Boundary terms in a cluster bound for the attractive Hubbard model on a chain with triangles and six sites per cell at n = 1

Spin-½ electrons move on an infinite one-dimensional lattice with sites A, B, C, D, E and F in each cell. Each cell's bonds, with the far end's cell offset in brackets, are of three types:
  α: A–B
  β: A–C, A–D, A–F, B–C, B–D, B–F
  γ: A–E, E–B(1)
Coordination numbers are 5 for A and B, and 2 for C, D, E and F.

  H = −Σ_bonds t T_ij + Σ_sites U d_i,

with T_ij = Σ_σ (c†_iσ c_jσ + h.c.), n_i = n_i↑ + n_i↓ and d_i = n_i↑ n_i↓. Here t = 1 and U = −8. There is n = 1 electron per site, and e is the ground-state energy per site.

Take the cluster A0 B0 C0 E0, with sites numbered 1 to 4 in that order. Sites are named by position, so B1 is site B of cell 1. Which equalities between the means of equivalent operators raise its lower bound on e most, starting from equal weights?

Bounds are rounded outwards (lower ones down, upper ones up). Gaps and percentages come from the printed numbers.

Averaging a ground state over the lattice's symmetries keeps its energy and gives equivalent terms equal means. The equivalent sites are A ~ B and C ~ D ~ F. So if a cluster operator h has the same total coefficient, for each type of term, as one cell of H − μ Σ n_i, then 6e − 6μ = ⟨h⟩, which is at least the lowest level λ of h over all sectors of particle number and Sᶻ. Each bound has its own best μ, and a cluster's means refer to a mixture of the lowest states of h with the right density. The cluster has the bonds α 12, β 13 23, γ 14. Equal weights give
  h = −T_12 − 3(T_13 + T_23) − 2 T_14 − 8(d_1 + d_2 + d_4) − 24 d_3 − μ[(n_1 + n_2 + n_4) + 3 n_3],
and e ≥ −4.7877 at μ ≈ −4.00. The largest sector has 36 states. Some of the means that should agree are (uncertified)
  d_1 0.252, d_2 0.329;
  T_13 0.733, T_23 1.134;
  n_1 0.705, n_2 0.796.

Upper bounds come from trial states. Uncorrelated sites, filled at random so as to minimize just the on-site terms, have energy −4. A BCS state (on-site pair amplitudes up to 0.47) gives e ≤ −4.3609. Matrix-product states of bond dimension 16, 40 and 100 give e ≤ −4.4044, −4.4150 and −4.4162. A gap is the distance from a lower bound to −4.4162, relative to the energy −4 + 4.4162 = 0.4162 gained over the uncorrelated sites.

If operators O₁ and O₂ are equivalent in the lattice, a multiple of O₁ − O₂ may be added to h, and the best one forces ⟨O₁⟩ = ⟨O₂⟩. We write P_ij = c†_i↑ c†_i↓ c_j↓ c_j↑ + h.c., X_ij = Σ_σ (c†_iσ c_jσ + h.c.) n_i,−σ and Y_ij = Σ_σ (c†_iσ c_jσ + h.c.)(n_i,−σ − n_j,−σ)². For the five types of operator whose means disagree most, among simple ones on up to three orbitals, imposing just the most violated relation gives
  Y_23 − Y_13, with mean 0.453: e ≥ −4.7703;
  T_23 − T_13, with mean 0.401: e ≥ −4.7713;
  P_23 − P_13, with mean 0.395: e ≥ −4.7632;
  n_1 T_23 − n_2 T_13, with mean 0.340: e ≥ −4.7764;
  n_1 n_3 − n_2 n_3, with mean 0.335: e ≥ −4.7714.
Each step below makes such trials and keeps the best, reoptimizing all coefficients. An arrow is a translation, and ~ another symmetry.
step | O₁ | O₂ | their sites | ⟨O₁⟩, ⟨O₂⟩ before | both after | lower bound | its rise as a share of the starting gap
1 | P_23 | P_13 | B0 C0 ~ A0 C0 | 0.714, 0.319 | 0.533 | −4.7632 | 6.6%
2 | n_1 | n_2 | A0 ~ B0 | 0.780, 0.581 | 0.722 | −4.7579 | 1.4%
3 | d_2 | d_1 | B0 ~ A0 | 0.296, 0.266 | 0.255 | −4.7464 | 3.1%
4 | Y_23 | Y_13 | B0 C0 ~ A0 C0 | 0.973, 0.732 | 0.839 | −4.7253 | 5.7%
5 | n_3 d_2 | n_3 d_1 | C0 B0 ~ C0 A0 | 0.048, 0.039 | 0.043 | −4.7242 | 0.3%
6 | X_12 | X_21 | A0 B0 ~ B0 A0 | 0.249, 0.245 | 0.249 | −4.7239 | 0.1%
7 | X_13 | X_23 | A0 C0 ~ B0 C0 | 0.381, 0.375 | 0.380 | −4.7236 | 0.1%
8 | n_1 T_23 | n_2 T_13 | A0 B0 C0 ~ B0 A0 C0 | 0.416, 0.394 | 0.406 | −4.7233 | 0.1%

At step 3 the largest mismatch, 0.068 between Y_23 and Y_13, would have gained 0.0008, against 0.0115 for the one kept. Steps 1, 4, 5, 6, 7 and 8 bring in operators that h did not contain. Rounded to three decimals, the final certificate, at μ = −3.985, adds to h
  1.088(P_23 − P_13) + 2.921(n_1 − n_2) + 5.967(d_2 − d_1) + 1.019(Y_23 − Y_13) + 0.8(n_3 d_2 − n_3 d_1) + 1.458(X_12 − X_21) + 1.054(X_13 − X_23) + 0.2(n_1 T_23 − n_2 T_13).
With 0, 1, 2, … electrons the lowest levels are about 0.00, −0.23, −4.14, −4.23, −4.429, −4.429, −3.86, −1.80, −0.18. The proved minimum gives e ≥ [−4.4295 − 3.985 × 6]/6 ≥ −4.7233.

Optimizing the weights of H's terms imposes 3 relations and gives −4.7258. Whole families, with S_i the spin at i, S_ij = ½ c†_i σ c_j + h.c. (σ being the Pauli matrices) and R_kij = c†_k↑ c†_k↓ (c_i↓ c_j↑ + c_j↓ c_i↑) + h.c., add to that:
family | more relations | lower bound | share of that gap closed
+ X_ij | 3 | −4.7242 | 0.5%
+ S_k·S_ij | 1 | −4.7245 | 0.4%
+ d_k S_i·S_j | 1 | −4.7253 | 0.2%
+ n_i d_j | 3 | −4.7254 | 0.1%
+ n_k S_i·S_j | 1 | −4.7254 | 0.1%
+ Y_ij | 1 | −4.7255 | 0.1%
+ d_k T_ij | 1 | −4.7256 | 0.1%
+ n_k T_ij | 1 | −4.7257 | 0.03%
+ the families on up to two orbitals together | 11 | −4.7229 | 0.9%
+ the families on up to three orbitals together | 17 | −4.7226 | 1.0%
The single families' largest mismatches at the optimized weights are X_13 0.382 against X_23 0.366; S_1·S_23 −0.084 against S_2·S_13 −0.092; d_1 S_2·S_3 −0.005 against d_2 S_1·S_3 −0.007; n_3 d_2 0.047 against n_3 d_1 0.041; n_1 S_2·S_3 −0.014 against n_2 S_1·S_3 −0.017; Y_23 0.842 against Y_13 0.835; d_2 T_13 0.117 against d_1 T_23 0.103; n_2 T_13 0.413 against n_1 T_23 0.388.
The families R_kij, d_i d_j, S_i·S_j, P_ij and n_i n_j, with five relations in all, gain next to nothing alone and have no row. The last row took 0.2 s from a warm start, and the eight chosen relations reach 99% of its gain over their starting point.

The gap 0.3064 of the best bound splits among the terms of H by the difference of their uncertified means:
term | coefficient per site | mean in the bound | in the best trial state | part of the gap
d_i on A and B | −8/3 | 0.24853 | 0.26056 | −0.0321
d_i on C, D and F | −4 | 0.41414 | 0.50060 | −0.3458
d_i on E | −4/3 | 0.81181 | 0.70890 | 0.1372
T_ij on α bonds | −1/6 | 0.57835 | 0.55966 | 0.0031
T_ij on β bonds | −1 | 0.98873 | 0.50825 | 0.4805
T_ij on γ bonds | −1/3 | 0.70718 | 0.51689 | 0.0634
These approximate parts add up to 0.3063.

Result: −4.7226 ≤ e ≤ −4.4162, a gap of 74%. The lower bound comes from adding the families on up to three orbitals together, by a separate certificate that is not shown. The best mean-field energy found, −4.3609, is too high by 0.0553 to 0.3617.